Electrons at fillings 1/7, 1/3 and 3/7 of the n = 2 Landau level, above a metal gate

Spin-polarized electrons on the infinite plane are confined to the n = 2 Landau level, with ν particles per flux quantum. Lengths are in magnetic lengths ℓ, and energies in e²/ℓ. A metal plane at distance 5 gives each charge an opposite image. The pair potential is v(r) = 1/r − 1/√(r² + 100), with transform v̂(k) = 2π(1 − exp(−10k))/k. The level's form factor is F = 1 − x + (1/8)x², with x = k². We bound ε, the least interaction energy per particle less the uniform mean field, in this projected model.

Bounds are rounded outwards: lower ones and their terms down, and upper ones (the trial states' energies) up. Gaps and percentages come from the printed numbers.

The guiding centres Rⱼ have a structure factor s = ⟨|Σⱼ exp(ik·Rⱼ)|²⟩/N ≥ 0, averaged over angles and without the mean density's peak. Write x = k² and [f] = ∫s f exp(−x/2) dx. A particle has on average aₘ = 2ν − 2(−1)ᵐ + [Lₘ] ≥ 0 partners of relative angular momentum m, with Laguerre's Lₘ(x). The statistics make aₘ = 0 for even m. With U = (1 − x + (1/8)x²)² v̂/(4π), ε = ε₀ + [U]/2, where ε₀ = −½∫U exp(−x/2) dx = −0.35371, rounded down. Since s ≥ 0, any W ≤ U has [W] ≤ [U]. A certificate is a W whose moment the constraints bound from below. Interval arithmetic proves each inequality for all x > 0.

Those are the pair constraints. For three-fermion operators O, ⟨O†O + OO†⟩ ≥ 0 gives matrix conditions on the same unknowns. T2 is for a pair with odd m and a hole with angular momentum j about it, up to some m + j. Its diagonal is aₘ/4 + [ψ] ≥ 1, where ψ = 2(i!/(i + l)!) xˡ Lᵢ⁽ˡ⁾(x)² exp(−x/2), i = min(m, j) and l = |m − j|. T1 is for three particles, up to some total angular momentum, and starts with 3a₁ + a₃ ≥ 16 − 16/(3ν).

ν = 1/7.
W = 0.086L₀ + 0.045L₂ + 0.021L₃ + 0.067L₄ + 0.014L₅ = 0.233 − 0.491x + 0.65x²/2 − 0.429x³/6 + 0.137x⁴/24 − 0.014x⁵/120 ≤ U

x | 0.5 | 1.2 | 2 | 5.1 | 7 | 13.1
U | 0.1994 | 0.0002 | 0.0884 | 0.1595 | 0.0030 | 12.08
W | 0.0602 | −0.0002 | 0.0666 | 0.1569 | −0.0586 | 11.94

So [W] = 0.326 − 0.466ν + 0.021a₃ + 0.014a₅, and ε ≥ −0.35371 + 0.12971 = −0.22400.

ν = 1/3. Use T2 for m = 1 and j = 1, with ψ = 2(1 − x)² exp(−x/2). The optimum with pair constraints alone violates it, with a₁/4 + [ψ] = 0.908.
W = 0.0536L₀ + 0.014625L₁ + 0.0322L₂ + 0.0545L₄ + 0.0077L₅ + 0.0585ψ = 0.162625 − 0.335525x + 0.4362x²/2 − 0.295x³/6 + 0.093x⁴/24 − 0.0077x⁵/120 + 0.0585ψ ≤ U

x | 0.5 | 1.3 | 2 | 4 | 5.7 | 10 | 14.2
U | 0.1994 | 0.0035 | 0.0884 | 0.2500 | 0.0854 | 1.937 | 19.12
W | 0.0663 | 0.0033 | 0.0736 | 0.2323 | 0.0847 | 1.848 | 19.12

So [W] = 0.29445 − 0.32525ν + 0.0077a₅ + 0.0585(a₁/4 + [ψ] − 1), and ε ≥ −0.35371 + 0.09301 = −0.26070.

ν = 3/7. Use T2 for m = 1 and j = 1, with ψ = 2(1 − x)² exp(−x/2). The optimum with pair constraints alone violates it, with a₁/4 + [ψ] = 0.754.
W = 0.0533L₀ + 0.014325L₁ + 0.0321L₂ + 0.0542L₄ + 0.0072L₅ + 0.0573ψ = 0.161125 − 0.331325x + 0.4293x²/2 − 0.2888x³/6 + 0.0902x⁴/24 − 0.0072x⁵/120 + 0.0573ψ ≤ U

x | 0.5 | 1.3 | 2 | 4 | 5.8 | 10 | 14.9
U | 0.1994 | 0.0035 | 0.0884 | 0.2500 | 0.0735 | 1.937 | 24.85
W | 0.0657 | 0.0033 | 0.0724 | 0.2300 | 0.0735 | 1.825 | 24.85

So [W] = 0.29345 − 0.32225ν + 0.0072a₅ + 0.0573(a₁/4 + [ψ] − 1), and ε ≥ −0.35371 + 0.07767 = −0.27604.

Upper bounds come from Hartree–Fock states. Uniform occupation gives νε₀, and each density wave adds its direct energy less its exchange. One crystal with nearly the same aₘ as another is left out.

State | ν = 1/7 | ν = 1/3 | ν = 3/7
uniform occupation | −0.0505 | −0.1179 | −0.1515
stripes | −0.1613 (period 6.4) | −0.2242 (period 6.1) | −0.2464 (period 6.2)
triangular Wigner crystal | −0.1924 | −0.2086 | −0.2257
triangular crystal of 2-particle bubbles | −0.1487 | −0.2334 | −0.2427
triangular crystal of 3-particle bubbles | – | −0.2271 | −0.2491
triangular crystal of 4-particle bubbles | – | −0.2025 | −0.2411

Optimized lower bounds follow, first from the pair constraints up to a given m, and last with one group of them left out.

Constraints | ν = 1/7 | ν = 1/3 | ν = 3/7 | Time
s ≥ 0 alone | −0.3538 | −0.3538 | −0.3538 | –
m ≤ 1 | −0.3538 | −0.3538 | −0.3538 | 0.1 s
m ≤ 3 | −0.3538 | −0.3538 | −0.3538 | 0.1 s
m ≤ 5 | −0.2221 | −0.2645 | −0.2819 | 0.05 s
m ≤ 7 | −0.2091 | −0.2618 | −0.2818 | 0.1 s
m ≤ 11 | −0.2053 | −0.2612 | −0.2815 | 0.09 s
m ≤ 15 | −0.2053 | −0.2611 | −0.2814 | 0.1 s
m ≤ 19 | −0.2051 | −0.2610 | −0.2814 | 0.2 s
pairs and T1 to 15 | −0.2051 | −0.2610 | −0.2727 | 0.3 s
pairs and T2 to 4 | −0.2051 | −0.2584 | −0.2746 | 0.1 s
pairs and T2 to 10 | −0.2051 | −0.2558 | −0.2711 | 0.4 s
pairs and T1 to 15 and T2 to 16 | −0.2048 | −0.2534 | −0.2677 | 1.3 s
m ≤ 19 without the statistics' zeros | −0.2052 | −0.2617 | −0.2816 | –
m ≤ 19 without aₘ ≥ 0 | −0.2475 | −0.2711 | −0.2829 | –

With gaps relative to the best trial state's gain over uniform occupation:
At ν = 1/7, −0.2048 ≤ ε ≤ −0.1924 (8.7%); T1 and T2 close 2.4% of the gap that pairs leave.
At ν = 1/3, −0.2534 ≤ ε ≤ −0.2334 (17%); T1 and T2 close 28% of the gap that pairs leave.
At ν = 3/7, −0.2677 ≤ ε ≤ −0.2491 (19%); T1 and T2 close 42% of the gap that pairs leave.

The first amplitudes at the relaxations' optima are uncertified, and 0 means under 0.0005.

m | 1 | 3 | 5 | 7
pseudopotential Vₘ | 0.267 | 0.225 | 0.171 | 0.119
ν = 1/7: aₘ with pair constraints | 0 | 0 | 0 | 0
with T1 and T2 | 0 | 0 | 0 | 0
in the best trial state | 0 | 0.01 | 0.10 | 0.39
ν = 1/3: aₘ with pair constraints | 1.24 | 0 | 0 | 1.66
with T1 and T2 | 1.20 | 0.20 | 0.16 | 2.53
in the best trial state | 1.04 | 0.38 | 1.08 | 1.63
ν = 3/7: aₘ with pair constraints | 1.90 | 0.14 | 0 | 5.02
with T1 and T2 | 1.60 | 0.75 | 0.70 | 2.74
in the best trial state | 1.57 | 1.04 | 1.22 | 1.71